Closed-walk bounds for the Γ-matrix Kitaev model on a five-coordinated tetragonal net, K = (3, 1, 3)

Spins 3/2, each with five anticommuting Hermitian matrices Γ that square to 1, sit on an infinite five-coordinated tetragonal net. Its 3D cell has eight sites (A1 to A8), and A4(0,0,3) is A4 shifted by (0,0,3) cells. Each cell's 20 bonds form three symmetry classes:
class 1, K₁ = 3: A1–A2, A1–A4(0,0,3), A2–A3, A3–A4, A5–A6, A5–A8, A6–A7, A7–A8(0,0,−3) (making chains)
class 2, K₂ = 1: A1–A1(0,0,1), A2–A2(0,0,1), A3–A3(0,0,1), A4–A4(0,0,1), A5–A5(0,0,1), A6–A6(0,0,1), A7–A7(0,0,1), A8–A8(0,0,1) (making chains)
class 3, K₃ = 3: A1–A6(0,−1,1), A2–A5, A3–A8(−1,0,−1), A4–A7(−1,−1,0) (making dimers)
A site uses a different Γ for each of its bonds in H = Σ K ΓᵢΓⱼ. Bound the ground-state energy per site, e, without assuming a flux sector.

Bounds are rounded outwards (lower ones down, upper ones up), and any percentage after “over” down. Gaps come from the printed bounds.

Kitaev's mapping turns H into free Majorana fermions with conserved bond signs uᵢⱼ = −uⱼᵢ = ±1. For the best signs, e = −⟨|ε|⟩/2, averaged over the eigenvalues ε of Mᵢⱼ = iKuᵢⱼ. Row sums show |ε| ≤ 11. The moments μₙ = ⟨εⁿ⟩ count closed walks, and odd loops cancel against their reverses. Let w₁, w₂, w₃, w₄, w₅, w₆ be the mean product of iu around these loops, from −1 (π flux) to 1:
w₁: A1–A2–A2(0,0,1)–A1(0,0,1), eight squares a cell
w₂: A2–A5–A5(0,0,1)–A2(0,0,1), four squares a cell
w₃: A1–A2–A5–A5(0,0,1)–A2(0,0,1)–A1(0,0,1), 16 hexagons a cell
w₄: A1–A2–A3–A3(0,0,1)–A2(0,0,1)–A1(0,0,1), eight hexagons a cell
w₅: A1–A2–A2(0,0,1)–A2(0,0,2)–A1(0,0,2)–A1(0,0,1), eight hexagons a cell
w₆: A2–A5–A5(0,0,1)–A5(0,0,2)–A2(0,0,2)–A2(0,0,1), four hexagons a cell
With ΣK² = 29 at A1,
  μ₂ = 29
  μ₄ = 1437 + 72w₁ + 36w₂
  μ₆ = 83693 + 10368w₁ + 5184w₂ + 1944w₃ + 972w₄ + 108w₅ + 54w₆
  μ₈ = 5291017 + 1117440w₁ + 558720w₂ + 355104w₃ + 177552w₄ + 23184w₅ + 11592w₆ + 131436v
where −1 ≤ v ≤ 1 averages the 230 further loops a cell that 8 steps can trace.

Cauchy–Schwarz gives e ≥ −√μ₂/2 ≥ −2.6926. An even polynomial that touches t = |ε| from above at 7/2 and 15/2 uses more:
  6493725 + 866044t² − 10448t⁴ + 64t⁶ − 4472160t = (2t − 7)²(2t − 15)²(589 + 88t + 4t²) ≥ 0.
Averaging gives 4472160⟨|ε|⟩ ≤ 21951577 − 88704w₁ − 44352w₂ + 124416w₃ + 62208w₄ + 6912w₅ + 3456w₆, which is at most 22281625, at w₁ = −1, w₂ = −1, w₃ = 1, w₄ = 1, w₅ = 1 and w₆ = 1. So e ≥ −4456325/1788864 > −2.4912.

For a trial sector, take u = 1 along each bond as listed, but −1 on A1–A2, A3–A4, A2–A2(0,0,1), A4–A4(0,0,1), A6–A6(0,0,1) and A8–A8(0,0,1), repeated in every cell. Then w₁ = −1, w₂ = −1, w₃ = 1, w₄ = 1, w₅ = 1 and w₆ = 1, and this sector has μ₄ = 1329 and μ₆ = 71219. Hölder's inequality gives e ≤ −√(μ₂³/μ₄)/2 ≤ −2.1419, and polynomials under |ε| of degree 8 and 32 give −2.3496 and −2.4544. An uncertified band sum is −2.4565.

Any even polynomial above |ε| on [0, 11] bounds e from below once every loop is given its worst flux. A linear program picks one of each degree, and Sturm's theorem checks it. The last two columns describe the uncertified optimum, and like the gap they use the loop relations.
degree | loop types | e ≥ | with loop relations | relative gap to −2.4544 | touches at t | w₁, w₂, w₃, w₄
2 | 0 | −2.6926 | −2.6926 | 9.7% | 5.4 | –
4 | 2 | −2.6011 | −2.6011 | 6.0% | 4.9, 11.0 | −1, −1
6 | 6 | −2.4906 | −2.4906 | 1.5% | 3.3, 7.5 | −1, −1, 1, 1
8 | 26 | −2.4847 | −2.4821 | 1.1% | 3.1, 7.3, 11.0 | −1, −1, 1, 1
10 | 157 | −2.4790 | −2.4662 | 0.48% | 2.6, 5.9, 8.0 | −1, −1, 1, 1
The 3540 loop relations at degree 10 are among the linear inequalities that follow when two loops' signs fix that of a third.

The best lower bound is the table's entry for degree 10 with loop relations, from a separate polynomial that isn't printed. So −2.4662 ≤ e ≤ −2.4544. At degree 10 with the loop relations, w₁ ≥ −0.58 would force e ≥ −2.4543, so over 79% of those squares have π flux; and w₂ ≥ −0.49 would force e ≥ −2.4541, so over 74% of those squares have π flux; and w₃ ≤ 0.53 would force e ≥ −2.4542, so over 76% of those hexagons have zero flux. Only w₁, w₂ and w₃ were tested in this way.